Local energies for hard-core bosons on a graph of six sites and six bonds

The bonds ⟨ij⟩ are 1–2, 2–3, 3–4, 4–5, 4–6, 5–6. N bosons, at most one to a site, have H = Σ [V nᵢnⱼ − t(bᵢ†bⱼ + bⱼ†bᵢ)]. Enclose the lowest eigenvalue E₀ for
  (a) N = 3; t = 1 on 4–5, 4–6 and 2 elsewhere; V = −4 on 1–2, −1 on 3–4 and 1 elsewhere
  (b) N = 3; t = 1; V = 1

Bounds are rounded outwards (lower ones down, upper ones up). Percentages come from the rounded numbers as printed.

(a) No off-diagonal element is positive, so by Perron–Frobenius some ground state is nonnegative and has every symmetry. Up to the site permutation (5 6), the amplitudes (with their weights) are ψ₁ on 111000 (1), ψ₂ on 110100 (1), ψ₃ on 110010 (2), ψ₄ on 101100 (1), ψ₅ on 101010 (2), ψ₆ on 100110 (2), ψ₇ on 100011 (1), ψ₈ on 011100 (1), ψ₉ on 011010 (2), ψ₁₀ on 010110 (2), ψ₁₁ on 010011 (1), ψ₁₂ on 001110 (2), ψ₁₃ on 001011 (1), ψ₁₄ on 000111 (1). The weight w counts the configurations that share an amplitude. H is symmetric for the squared norm Σ wψ², and ⟨H⟩ = Σ wψ(Hψ)/Σ wψ². On the amplitudes, H acts as
  (Hψ)₁ = −3ψ₁ − 2ψ₂
  (Hψ)₂ = −2ψ₁ − 4ψ₂ − 2ψ₃ − 2ψ₄
  (Hψ)₃ = −ψ₂ − 6ψ₃ − 2ψ₅
  (Hψ)₄ = −2ψ₂ − ψ₄ − 2ψ₅ − 2ψ₈
  (Hψ)₅ = −2ψ₃ − ψ₄ − 2ψ₅ − 2ψ₆ − 2ψ₉
  (Hψ)₆ = −2ψ₅ − ψ₆ − ψ₇ − 2ψ₁₀
  (Hψ)₇ = −2ψ₆ + ψ₇ − 2ψ₁₁
  (Hψ)₈ = −2ψ₄ − 2ψ₉
  (Hψ)₉ = −2ψ₅ − ψ₈ − ψ₉ − 2ψ₁₀
  (Hψ)₁₀ = −2ψ₆ − 2ψ₉ − ψ₁₀ − ψ₁₁ − 2ψ₁₂
  (Hψ)₁₁ = −2ψ₇ − 2ψ₁₀ + ψ₁₁ − 2ψ₁₃
  (Hψ)₁₂ = −2ψ₁₀ − 2ψ₁₂ − ψ₁₃
  (Hψ)₁₃ = −2ψ₁₁ − 2ψ₁₂ + ψ₁₃ − 2ψ₁₄
  (Hψ)₁₄ = −2ψ₁₃ + 3ψ₁₄
The row sums are −5, −10, −9, −7, −9, −6, −3, −4, −6, −8, −5, −5, −5, 1, so E₀ ≥ −10 (Gershgorin).

For any positive ψ, the lowest level is a weighted average of the entry-by-entry ratios Hψ/ψ, as the overlap of ψ with that nonnegative ground state shows. So the least ratio is a lower bound (Barta), while ⟨H⟩ is an upper bound. ψ = (3, 6, 6, 4, 4, 2, 1, 2, 2, 2, 1, 1, 1, 1) gives Hψ = (−21, −50, −50, −28, −32, −15, −5, −12, −16, −13, −7, −7, −5, 1), with ratios of about −7, −8.33, −8.33, −7, −8, −7.5, −5, −6, −8, −6.5, −7, −7, −5, 1. The least gives E₀ ≥ −25/3 ≥ −8.3334, and ⟨H⟩ = (−63 − 300 − 600 − 112 − 256 − 60 − 5 − 24 − 64 − 52 − 7 − 14 − 5 + 1)/(9 + 36 + 72 + 16 + 32 + 8 + 1 + 4 + 8 + 8 + 1 + 2 + 1 + 1) = −1561/199 ≤ −7.8442.

ψ = (7, 17, 19, 9, 11, 5, 2, 4, 5, 4, 2, 2, 2, 1) gives Hψ = (−55, −138, −153, −73, −89, −37, −12, −28, −39, −30, −14, −14, −8, −1), with ratios of about −7.86, −8.12, −8.05, −8.11, −8.09, −7.4, −6, −7, −7.8, −7.5, −7, −7, −4, −1. The least gives E₀ ≥ −138/17 ≥ −8.1177, and ⟨H⟩ = (−385 − 2346 − 5814 − 657 − 1958 − 370 − 24 − 112 − 390 − 240 − 28 − 56 − 16 − 1)/(49 + 289 + 722 + 81 + 242 + 50 + 4 + 16 + 50 + 32 + 4 + 8 + 4 + 1) ≤ −7.9877.

Hence −8.1177 ≤ E₀ ≤ −7.9877, a gap of 3.3% of the trial energy's depth below the best unsymmetrized configuration (at −4). Numerically (uncertified) E₀ ≈ −8.0167, so the lower bound has 78% of the slack.

(b) Now
  (Hψ)₁ = 2ψ₁ − ψ₂
  (Hψ)₂ = −ψ₁ + ψ₂ − 2ψ₃ − ψ₄
  (Hψ)₃ = −ψ₂ − ψ₅
  (Hψ)₄ = −ψ₂ + ψ₄ − 2ψ₅ − ψ₈
  (Hψ)₅ = −ψ₃ − ψ₄ − ψ₅ − ψ₆ − ψ₉
  (Hψ)₆ = −ψ₅ − ψ₇ − ψ₁₀
  (Hψ)₇ = −2ψ₆ + ψ₇ − ψ₁₁
  (Hψ)₈ = −ψ₄ + 2ψ₈ − 2ψ₉
  (Hψ)₉ = −ψ₅ − ψ₈ − ψ₁₀
  (Hψ)₁₀ = −ψ₆ − ψ₉ − ψ₁₁ − ψ₁₂
  (Hψ)₁₁ = −ψ₇ − 2ψ₁₀ + ψ₁₁ − ψ₁₃
  (Hψ)₁₂ = −ψ₁₀ + ψ₁₂ − ψ₁₃
  (Hψ)₁₃ = −ψ₁₁ − 2ψ₁₂ + ψ₁₃ − ψ₁₄
  (Hψ)₁₄ = −ψ₁₃ + 3ψ₁₄
The row sums are 1, −3, −2, −3, −5, −3, −2, −1, −3, −4, −3, −1, −3, 2, so E₀ ≥ −5.

ψ = (1, 3, 3, 4, 6, 4, 3, 3, 4, 4, 3, 2, 2, 1) gives Hψ = (−1, −8, −9, −14, −21, −13, −8, −6, −13, −13, −10, −4, −6, 1), with ratios of about −1, −2.67, −3, −3.5, −3.5, −3.25, −2.67, −2, −3.25, −3.25, −3.33, −2, −3, 1. The least gives E₀ ≥ −7/2 = −3.5, and ⟨H⟩ = (−1 − 24 − 54 − 56 − 252 − 104 − 24 − 18 − 104 − 104 − 30 − 16 − 12 + 1)/(1 + 9 + 18 + 16 + 72 + 32 + 9 + 9 + 32 + 32 + 9 + 8 + 4 + 1) = −19/6 ≤ −3.1666.

ψ = (2, 8, 9, 13, 20, 12, 8, 7, 12, 11, 8, 4, 4, 1) gives Hψ = (−4, −25, −28, −42, −66, −39, −24, −23, −38, −36, −26, −11, −13, −1), with ratios of about −2, −3.125, −3.11, −3.23, −3.3, −3.25, −3, −3.29, −3.17, −3.27, −3.25, −2.75, −3.25, −1. The least gives E₀ ≥ −33/10 = −3.3, and ⟨H⟩ = (−8 − 200 − 504 − 546 − 2640 − 936 − 192 − 161 − 912 − 792 − 208 − 88 − 52 − 1)/(4 + 64 + 162 + 169 + 800 + 288 + 64 + 49 + 288 + 242 + 64 + 32 + 16 + 1) = −7240/2243 ≤ −3.2278.

Hence −3.3 ≤ E₀ ≤ −3.2278, a gap of 2.2% of the trial energy's depth below the best unsymmetrized configuration (at 0). Numerically E₀ ≈ −3.2314, so the lower bound has 95% of the slack.